The electric field gradient at O5 in acrylamide from density matrices under an energy cap

Acrylamide, C₃H₅NO, is the planar all-trans zigzag CH₂–CH–C(O)–NH₂, numbered 1 to 4 in that order, with O5 on C3. Its chain bonds lie in the yz plane at ±30° to +y, with the even atoms towards +z, and all its angles are 120°. It has C1–C2 = 1.34, C2–C3 = 1.50, C3–N4 = 1.36, C3–O5 = 1.22, C–H = 1.09 and N–H = 1.01 Å. Ĥ is the Coulomb Hamiltonian of 6 π electrons (32 more are frozen) in 5 orbitals: π₁² π₂² π₃² of Hartree–Fock (RHF) in cc-pVDZ, and the 2 virtual π combinations closest to the STO-3G space. Its rounded integrals define a finite-basis problem, not the continuum one. Energies are in mEh, with totals counted from E(RHF) = −245.842 Eh. The Fock levels are π₁ −569 (37% on C3), π₂ −407 (61% on N4), π₃ −381 (41% on C2), π₄ 209 (40% on C1) and π₅ 380 (39% on C3). Percentages are uncertified weights of orbitals on atoms and, below, of vectors in excitations i → a of the RHF determinant (only the largest are listed).

ψ is the lowest of 50 ¹A′ states (in Cs), and A is the electric field gradient at O5, Σq(3x² − r²)/r⁵ over all other charges q, about that nucleus (in a.u.). Operators are projected on these states. Enclose ⟨A⟩ in ψ by semidefinite programs over the 190 elements of the one- and two-electron density matrices, given the electron number N, the spin S and an upper bound U on the energy. Bounds are rounded outwards. Widths are taken from the printed bounds; other table entries, intermediate steps and diagnostics use unrounded values.

The one-electron matrix of A has the rounded eigenvalues −3.882, 0.005, 0.008, 0.009, 0.018, and the nuclei and frozen electrons add 5.451. Filling the unrounded ones from either end with 3 pairs gives A₋ = −2.29 ≤ A ≤ A₊ = 5.52. Shell by shell, RHF gives 5.4505 (nuclei and frozen electrons) − 2×0.9044 (π₁) − 2×0.8344 (π₂) − 2×0.6436 (π₃) ≈ 0.686. Every state has ⟨O†O⟩ ≥ 0 for O ~ aa (D), a†a† (Q) and a†a (G), and ⟨O†O + OO†⟩ ≥ 0 for aaa (T1) and a†aa (T2). For O ~ a†a that keep its spin and spatial symmetry, the eigenstate ψ also obeys 10 Brillouin equations ⟨[Ĥ, O]⟩ = 0 (B) and, being the lowest, stability, ⟨[O†, [Ĥ, O]]⟩ ≥ 0 (St). So ⟨A⟩ lies between the extremes of A over all density matrices that pass these tests and have ⟨Ĥ⟩ ≤ U; no gap is needed. With U = −45.68, from full CI, verified dual solutions give these intervals, whose widths are in units of 0.246, the distance from RHF's 0.686 to the uncertified true 0.932:
conditions | largest block | seconds | energy ≥ | ⟨A⟩ | width
D and occupations ≤ 2 | 15 | 0.099 | −1127 | [−2.29, 5.52] | 32
DQ | 15 | 0.13 | −65 | [0.15, 1.92] | 7.2
DQG | 25 | 0.27 | −46.54 | [0.73, 1.13] | 1.6
DQG + B | 25 | 0.27 | −46.54 | [0.86, 1.01] | 0.61
DQG + T1 + T2 | 125 | 3.2 | −45.685 | [0.918, 0.946] | 0.11
DQG + T1 + T2 + B | 125 | 3.4 | −45.685 | [0.926, 0.937] | 0.045

B removes 62% of the DQG width. It cannot raise the energy bound, since the relaxed set is closed under orbital rotations. T1 and T2 take the distance from that bound to U from 0.86 to 0.005, for which a square-root law predicts a width of 0.4×√(0.005/0.86) ≈ 0.030; it is 0.028. Keeping occupations between 0 and 2, DQG + B gives [0.83, 1.02] without D, [0.71, 1.11] without Q and [0.70, 1.38] without G.

On states of this N and S, with the squares O†O sorted by O's spin, the DQG certificates read, with rounded multipliers, A − 0.73 ⪰ 0.116(U − Ĥ) + squares, whose mean in ψ includes 48% from singlet G, 23% from triplet G and 12% from singlet D; and 1.13 − A ⪰ 0.113(U − Ĥ) + squares, whose mean in ψ includes 51% from singlet G, 21% from triplet G and 13% from singlet Q. DQG's extreme one-electron density matrices (uncertified) differ most in:
element | of A | at the minimum | in ψ | at the maximum
π₂–π₄ | 0.772 | −0.015 | 0.008 | 0.037
π₃–π₄ | 0.676 | 0.023 | 0.052 | 0.072
π₂–π₅ | 0.808 | −0.008 | 0.013 | 0.035
π₁–π₄ | 0.807 | 0.012 | 0.024 | 0.047
The minimum has |⟨[Ĥ, O]⟩| = 28 for the rotation of π₁ into π₅, and a violated doublet T2 condition, led by a†(π₃) a(π₁) a(π₄). The maximum has |⟨[Ĥ, O]⟩| = 29 for the rotation of π₁ into π₅, and a violated doublet T2 condition, led by a†(π₃) a(π₁) a(π₄).

Looser caps give these intervals, beside the extremes over genuine states under the same cap:
cap U | all ¹A′ states (uncertified) | DQG | DQG + B | DQG + B + St
none | – | [−2.29, A₊] | [−2.26, 5.03] | [−1.31, 3.28]
0 (RHF) | [−0.54, 2.29] | [−0.56, 2.30] | [0.42, 1.47] | [0.47, 1.47]
−44.4 (CISD) | [0.69, 1.17] | [0.61, 1.25] | [0.82, 1.05] | [0.82, 1.05]
−45.68 (full CI) | [0.919, 0.945] | [0.73, 1.13] | [0.86, 1.01] | [0.86, 1.01]

Under the RHF and CISD caps, DQG + B gives a narrower interval than perfect knowledge of which density matrices belong to states would. With no cap, B and St leave 59% of DQG's interval, and B alone 93%. The RHF value, 0.6858, is first excluded by DQG, and DQG + T1 + T2 + B proves that correlation in this space raises ⟨A⟩ by 0.240 to 0.252 a.u. ⟨A⟩ is positive, as DQ is the first to prove.